Anisotropic chiral two-photon Rabi model: lowest level of a sector

A doublet (σz = ±1, σ₊ = σ₋† = |↑⟩⟨↓|) couples to untruncated oscillators a and b. In units of a's quantum,
H = a†a + b†b + 0.1σz + 0.3(a²σ₊ + a†²σ₋) + 0.25(b†²σ₊ + b²σ₋).
Enclose the lowest energy E among the states that H connects to |0,0,↓⟩ (no quanta in a, none in b).

Bounds are rounded outwards (lower ones down, upper ones up). Gaps, misses and percentage errors come from the printed numbers.

a²σ₊ annihilates |0,0,↓⟩, and b†²σ₊ and a†²σ₋ alternately generate |0,0,↓⟩, |0,2,↑⟩, |2,2,↓⟩, |2,4,↑⟩, |4,4,↓⟩, …. In this chain d(n) = ⟨n|H|n⟩ and β(n) = ⟨n−1|H|n⟩², counting sites from 0.
|2j,2j,↓⟩: d(2j) = 2j + 2j − 0.1 = 4j − 0.1, β(2j) = 0.09(2j)(2j−1).
|2j,2j+2,↑⟩: d(2j+1) = 2j + (2j+2) + 0.1 = 4j + 2.1, β(2j+1) = 0.0625(2j+2)(2j+1).
Thus d = −0.1, 2.1, 3.9, 6.1, 7.9, 10.1, 11.9, 14.1, … and β = 0, 0.125, 0.18, 0.75, 1.08, 1.875, 2.7, 3.5, ….

For any weight q > 0, a link can lower the energy by at most qψ(n)² + (β/q)ψ(n−1)², by a completed square. So H ≥ diag R, with R(n) = d(n) − q(n) − β(n+1)/q(n+1) and q(0) = 0. The weights q(2j) = 2j and q(2j+1) = 2j+2 give
R(2j) = 4j − 0.1 − 2j − 0.0625(2j+1) = 1.875j − 0.1625,
R(2j+1) = 4j + 2.1 − (2j+2) − 0.09(2j+1) = 1.82j + 0.01.
So R = −0.1625, 0.01, 1.7125, 1.83, 3.5875, … and E ≥ R(0) = −0.1625.

Now keep sites 0 to 3 exact. For the tail, q(2j) = 1.25(2j) and q(2j+1) = 1.25(2j+2) give
R(2j) = 4j − 0.1 − 1.25(2j) − 0.05(2j+1) = 1.4j − 0.15,
R(2j+1) = 4j + 2.1 − 1.25(2j+2) − 0.072(2j+1) = 1.356j − 0.472.
Beyond site 3, R(n) ≥ R(5) = 2.24 ≥ x = −0.1567, so there the pivots of H − x, eliminated inwards by p(n) = d(n) − x − β(n+1)/p(n+1), are at least q(n). From q(4) = 5, rounding down:
p(3): 6.2567 − 1.08/5 → 6.0407
p(2): 4.0567 − 0.75/6.0407 → 3.9325
p(1): 2.2567 − 0.18/3.9325 → 2.2109
p(0): 0.0567 − 0.125/2.2109 → 0.0001
All are positive, so E ≥ −0.1567. The state ψ = (50, −8, 1) has Σψ² = 2565 and Σdψ² = −250 + 134.4 + 3.9 = −111.7, and the links subtract 2(400√0.125 + 8√0.18) ≥ 289.63, so ⟨H⟩ ≤ (−111.7 − 289.63)/2565 ≤ −0.1564.

The coupling lowers the level by S = d(0) − E ≈ 0.0565. Each row is a separate certificate, whose pivots keep more digits than the worked ones.
last site kept | lower (pivots) | upper (chain cut there) | gap/S | time
1 | −0.1573 | −0.1554 | 0.034 | 3 ms
2 | −0.156549 | −0.156506 | 7.6e-4 | 4 ms
3 | −0.1565415 | −0.1565402 | 2.3e-5 | 4 ms
4 | −0.156540990 | −0.156540964 | 4.6e-7 | 3 ms

The bound −0.1625 misses by 11% of S, of which 81% is ⟨R⟩ − R(0) and 19% the dropped squares. Uncertified, ⟨a†a⟩ ≈ 5.92e-4, ⟨b†b⟩ ≈ 0.0505 and ⟨σz⟩ ≈ −0.950.

Second-order perturbation theory about site 0 gives −0.1 − 0.125/2.2 ≈ −0.15681818, which is too low by 0.49% of S. Fourth order adds (0.125/2.2²)(0.125/2.2 − 0.18/4) ≈ 0.00030522, and the sum, −0.15651296, is too high by 0.050% of S.

With the couplings scaled by λ, new round weights, and the miss and S taken from each row's upper bound:
λ | bound from the least R | E | its miss/S
0.25 | −0.10625 | [−0.10355, −0.10354] | 77%
0.5 | −0.1250 | [−0.1142, −0.1141] | 77%
1.5 | −0.2875 | [−0.2267, −0.2266] | 48%
2 | −0.3500 | [−0.3242, −0.3241] | 12%
3 | −0.6625 | [−0.6101, −0.6100] | 10%